An SU(N) antiferromagnet on a graph of nine sites and twelve bonds

Each site has one of N colours A, B, …, and Pᵢⱼ swaps two sites. Enclose the lowest eigenvalue E₀ of
  (a) H = 2P₁₂ + 2P₁₃ + 2P₂₄ + P₂₅ + 2P₃₆ + P₃₇ + 2P₄₈ + 2P₅₇ + 2P₅₉ + 2P₆₈ + 2P₇₉ + P₈₉, with N = 3
  (b) H = 4P₁₂ + 4P₁₃ + 4P₂₄ + P₂₅ + 4P₃₆ + P₃₇ + 4P₄₈ + 4P₅₇ + 4P₅₉ + 4P₆₈ + 4P₇₉ + P₈₉, with N = 3
  (c) H = P₁₂ + P₁₃ + P₂₄ + P₂₅ + P₃₆ + P₃₇ + P₄₈ + 2P₅₇ + 2P₅₉ + P₆₈ + 2P₇₉ + P₈₉, with N = 3
  (d) H = 3P₁₂ + 3P₁₃ + P₂₄ + 3P₂₅ + P₃₆ + 3P₃₇ + P₄₈ + 4P₅₇ + 3P₅₉ + P₆₈ + 3P₇₉ + 4P₈₉, with N = 3

Bounds are rounded outwards (lower ones down, upper ones up). Percentages come from the rounded numbers as printed.

(a) Each swap is ±1, so E₀ ≥ −21. A group of sites is classified by Young diagrams of at most N rows, written by their row lengths. The sum of the swaps of a new site with the group equals the content of the new box, its column minus its row (Jucys and Murphy). Too few colours forbid the lowest contents. Split H into the left sides of
  P₁₃ + P₃₆ + P₃₇ ≥ −2: site 3's box has content at least 1 − N = −2
  P₂₅ + P₅₇ + P₅₉ ≥ −2: site 5's box has content at least −2
  P₅₉ + P₇₉ + P₈₉ ≥ −2: site 9's box has content at least −2
  2P₁₂ + P₁₃ + 2P₂₄ + P₃₆ + 2P₄₈ + P₅₇ + 2P₆₈ + P₇₉ ≥ −12
The shared terms add up: 1 + 1 = 2 for P₁₃, P₃₆, P₅₇, P₇₉, P₅₉. So E₀ ≥ −18.

For an upper bound, take the antisymmetric states of colours ABC on sites 1, 2 and 3; ABC on sites 4, 6 and 8; ABC on sites 5, 7 and 9. A swap is −1 within a group, and between groups its mean is the chance that the two colours agree. So ⟨H⟩ = 2·(−1) + 2·(−1) + 2·(1/3) + 1/3 + 2·(1/3) + 1/3 + 2·(−1) + 2·(−1) + 2·(−1) + 2·(−1) + 2·(−1) + 1/3 = −35/3 ≤ −11.6666.

Hence −18 ≤ E₀ ≤ −11.6666, a gap of 34% of the trial energy's depth below the spectrum's mean (at 7).

(b) Each swap is ±1, so E₀ ≥ −39. Split H into the left sides of
  P₁₃ + P₃₆ + P₃₇ ≥ −2: site 3's box has content at least −2
  P₂₅ + P₅₇ + P₅₉ ≥ −2: site 5's box has content at least −2
  P₅₉ + P₇₉ + P₈₉ ≥ −2: site 9's box has content at least −2
  4P₁₂ + 3P₁₃ + 4P₂₄ + 3P₃₆ + 4P₄₈ + 3P₅₇ + 2P₅₉ + 4P₆₈ + 3P₇₉ ≥ −30
Here 3 + 1 = 4 for P₁₃, P₃₆, P₅₇, P₇₉; 2 + 1 + 1 = 4 for P₅₉. So E₀ ≥ −36.

For an upper bound, take the antisymmetric states of colours ABC on sites 1, 3 and 6; ABC on sites 2, 4 and 8; ABC on sites 5, 7 and 9. So ⟨H⟩ = 4·(1/3) + 4·(−1) + 4·(−1) + 1/3 + 4·(−1) + 1/3 + 4·(−1) + 4·(−1) + 4·(−1) + 4·(1/3) + 4·(−1) + 1/3 = −73/3 ≤ −24.3333.

Hence −36 ≤ E₀ ≤ −24.3333, a gap of 31% of the trial energy's depth below the spectrum's mean (at 13).

(c) Each swap is ±1, so E₀ ≥ −15. Split H into the left sides of
  P₁₃ + P₃₆ + P₃₇ ≥ −2: site 3's box has content at least −2
  P₂₅ + P₅₇ + P₅₉ ≥ −2: site 5's box has content at least −2
  P₅₉ + P₇₉ + P₈₉ ≥ −2: site 9's box has content at least −2
  P₁₂ + P₂₄ + P₄₈ + P₅₇ + P₆₈ + P₇₉ ≥ −6
Here 1 + 1 = 2 for P₅₇, P₇₉, P₅₉. So E₀ ≥ −12.

For an upper bound, take the antisymmetric states of colours ABC on sites 1, 2 and 4; ABC on sites 3, 6 and 8; ABC on sites 5, 7 and 9. So ⟨H⟩ = −1 + 1/3 − 1 + 1/3 − 1 + 1/3 + 1/3 + 2·(−1) + 2·(−1) − 1 + 2·(−1) + 1/3 = −25/3 ≤ −8.3333.

Hence −12 ≤ E₀ ≤ −8.3333, a gap of 28% of the trial energy's depth below the spectrum's mean (at 5).

(d) Each swap is ±1, so E₀ ≥ −30. Split H into the left sides of
  P₁₂ + P₂₄ + P₂₅ ≥ −2: site 2's box has content at least −2
  P₁₃ + P₃₆ + P₃₇ ≥ −2: site 3's box has content at least −2
  2(P₂₅ + P₅₇ + P₅₉) ≥ −4: site 5's box has content at least −2
  2(P₃₇ + P₅₇ + P₇₉) ≥ −4: site 7's box has content at least −2
  P₄₈ + P₆₈ + P₈₉ ≥ −2: site 8's box has content at least −2
  P₅₉ + P₇₉ + P₈₉ ≥ −2: site 9's box has content at least −2
  2P₁₂ + 2P₁₃ + 2P₈₉ ≥ −6
Here 2 + 1 = 3 for P₁₂, P₁₃, P₅₉, P₇₉; 2 + 1 + 1 = 4 for P₈₉; 1 + 2 = 3 for P₂₅, P₃₇; 2 + 2 = 4 for P₅₇. So E₀ ≥ −22.

For an upper bound, take the antisymmetric states of colours ABC on sites 1, 2 and 3; ABC on sites 4, 6 and 8; ABC on sites 5, 7 and 9. So ⟨H⟩ = 3·(−1) + 3·(−1) + 1/3 + 3·(1/3) + 1/3 + 3·(1/3) − 1 + 4·(−1) + 3·(−1) − 1 + 3·(−1) + 4·(1/3) = −14.

Hence −22 ≤ E₀ ≤ −14, a gap of 33% of the trial energy's depth below the spectrum's mean (at 10).